Sharing out the kinetic energy in H₈⁷⁺ as a piece of the diamond lattice

Nuclei 1–8, each of charge 1, are fixed at (0,1,3), (1,0,2), (1,2,0), (2,1,1), (3,2,2), (4,1,3), (4,3,1) and (5,0,2), in units of 1.2/√3. An electron in ℝ³, at distances r₁, …, r₈ from them, has H = −½Δ − 1/r₁ − … − 1/r₈ in atomic units. How well do fragments of fewer than 8 nuclei bound its ground energy E from below?

Bounds are rounded outwards (lower ones down, upper ones up). Gaps, and the percentages of them closed, come from the printed bounds.

The point group C₂ makes the sites within {1,8}, {2,6}, {3,7} and {4,5} equivalent. The distances are
site | to 1 | to 2 | to 3 | to 4 | to 5 | to 6 | to 7 | to 8
1 | 0 | 1.2 | 2.30 | 1.96 | 2.30 | 2.77 | 3.39 | 3.6
2 | 1.2 | 0 | 1.96 | 1.2 | 1.96 | 2.30 | 3.02 | 2.77
3 | 2.30 | 1.96 | 0 | 1.2 | 1.96 | 3.02 | 2.30 | 3.39
4 | 1.96 | 1.2 | 1.2 | 0 | 1.2 | 1.96 | 1.96 | 2.30

If H is an average of Hamiltonians with charges on fewer sites, E is at least the average of their ground energies, since H's ground state is a trial state for each of these fragments. If each fragment's weight is shared among its images under C₂, it's enough to match the total charges 2 on {1,8}, 2 on {2,6}, 2 on {3,7} and 2 on {4,5}. Single atoms do best with charge 8 each and the weights 1/4, 1/4, 1/4 and 1/4, which gives E ≥ −32. For more sites, a search with linear programs picks weights, and charges in steps of 0.5. Beyond pairs it skips some sets of sites, favouring the most spread out. Pairs are certified in spheroidal coordinates, larger fragments by Birman–Schwinger.

With nearest-neighbour pairs:
−½Δ − 4/r₁ − 4/r₂ (sites 1.2 apart) ≥ −11.79, weight 1/2
−½Δ − 4/r₃ − 4/r₄ (sites 1.2 apart) ≥ −11.79, weight 1/2
The charges add up: (1/2)(4) = 2 on {1,8}; (1/2)(4) = 2 on {2,6}; (1/2)(4) = 2 on {3,7}; (1/2)(4) = 2 on {4,5}. So E ≥ −(1/2)(11.79) − (1/2)(11.79) ≥ −11.79.

With all pairs:
−½Δ − 4/r₁ − 4/r₅ (sites 2.30 apart) ≥ −9.76, weight 1/2
−½Δ − 4/r₂ − 4/r₇ (sites 3.02 apart) ≥ −9.33, weight 1/2
The charges add up: (1/2)(4) = 2 on {1,8}; (1/2)(4) = 2 on {2,6}; (1/2)(4) = 2 on {3,7}; (1/2)(4) = 2 on {4,5}. So E ≥ −(1/2)(9.76) − (1/2)(9.33) ≥ −9.55.

With triples:
−½Δ − 2.5/r₁ − 2.5/r₃ − 2.5/r₅ (sites 2.30, 2.30, 1.96 apart) ≥ −5.74, weight 2/35
−½Δ − 3/r₁ − 3/r₃ − 3/r₅ ≥ −7.53, weight 2/7
−½Δ − 3/r₁ − 2.5/r₄ − 2.5/r₅ (sites 1.96, 2.30, 1.2 apart) ≥ −7.22, weight 1/7
−½Δ − 2.5/r₁ − 2.5/r₄ − 2.5/r₈ (sites 1.96, 3.6, 2.30 apart) ≥ −5.59, weight 4/35
−½Δ − 2.5/r₂ − 2.5/r₃ − 2.5/r₆ (sites 1.96, 2.30, 3.02 apart) ≥ −5.63, weight 2/5
The charges add up: (2/35)(2.5) + (2/7)(3) + (1/7)(3) + (4/35)(5) = 2 on {1,8}; (2/5)(5) = 2 on {2,6}; (2/35)(2.5) + (2/7)(3) + (2/5)(2.5) = 2 on {3,7}; (2/35)(2.5) + (2/7)(3) + (1/7)(5) + (4/35)(2.5) = 2 on {4,5}. So E ≥ −(2/35)(5.74) − (2/7)(7.53) − (1/7)(7.22) − (4/35)(5.59) − (2/5)(5.63) ≥ −6.41.

With quadruples:
−½Δ − 2/r₁ − 2/r₄ − 2/r₆ − 2/r₇ (sites 1.96, 2.77, 3.39, 1.96, 1.96, 1.96 apart) ≥ −5.33, weight 1
Its images average to H, so E ≥ −5.33.

All 8 nuclei together, with 9 Sturmian shells each, give −5.001 ≤ E ≤ −4.988 in 2.2 s. Gaps are measured from −4.988.
fragments | site sets tried | lower | gap/(−E) | previous gap closed | added time
atoms | 4 | −32 | 542% | – | –
nearest-neighbour pairs | 4 | −11.79 | 136% | 75% | 0.1 s
all pairs | 16 | −9.55 | 91% | 33% | 0.5 s
triples | 16 | −6.41 | 29% | 69% | 29 s
quadruples | 12 | −5.33 | 6.9% | 76% | 23 s

By weight, the chosen pairs are 2.66 apart, against 2.14 over all 28 pairs. Searching again without one pair and its equivalents takes −9.55 to −9.64 for {1,5} and −9.64 for {2,7}. The pair bound lets each fragment choose its own state, with these uncertified moments:
state | ⟨−½Δ⟩ | ⟨1/r⟩ at 1,8 | ⟨1/r⟩ at 2,6 | ⟨1/r⟩ at 3,7 | ⟨1/r⟩ at 4,5
{1,5}, charges 4, 4 | 7.90 | 2.21 | – | – | 2.21
{2,7}, charges 4, 4 | 7.99 | – | 2.16 | 2.16 | –
all 8 | 1.0 | 0.513 | 0.727 | 0.635 | 1.15
On average they pay 7.95 of kinetic energy for 17.5 of attraction, where the real state pays 1.0 for 6.0.

The nuclei repel by at least 14.77, so the −11.79 from nearest-neighbour pairs, unlike the atoms' bound, puts this geometry above −0.5, the energy of hydrogen and 7 distant bare nuclei.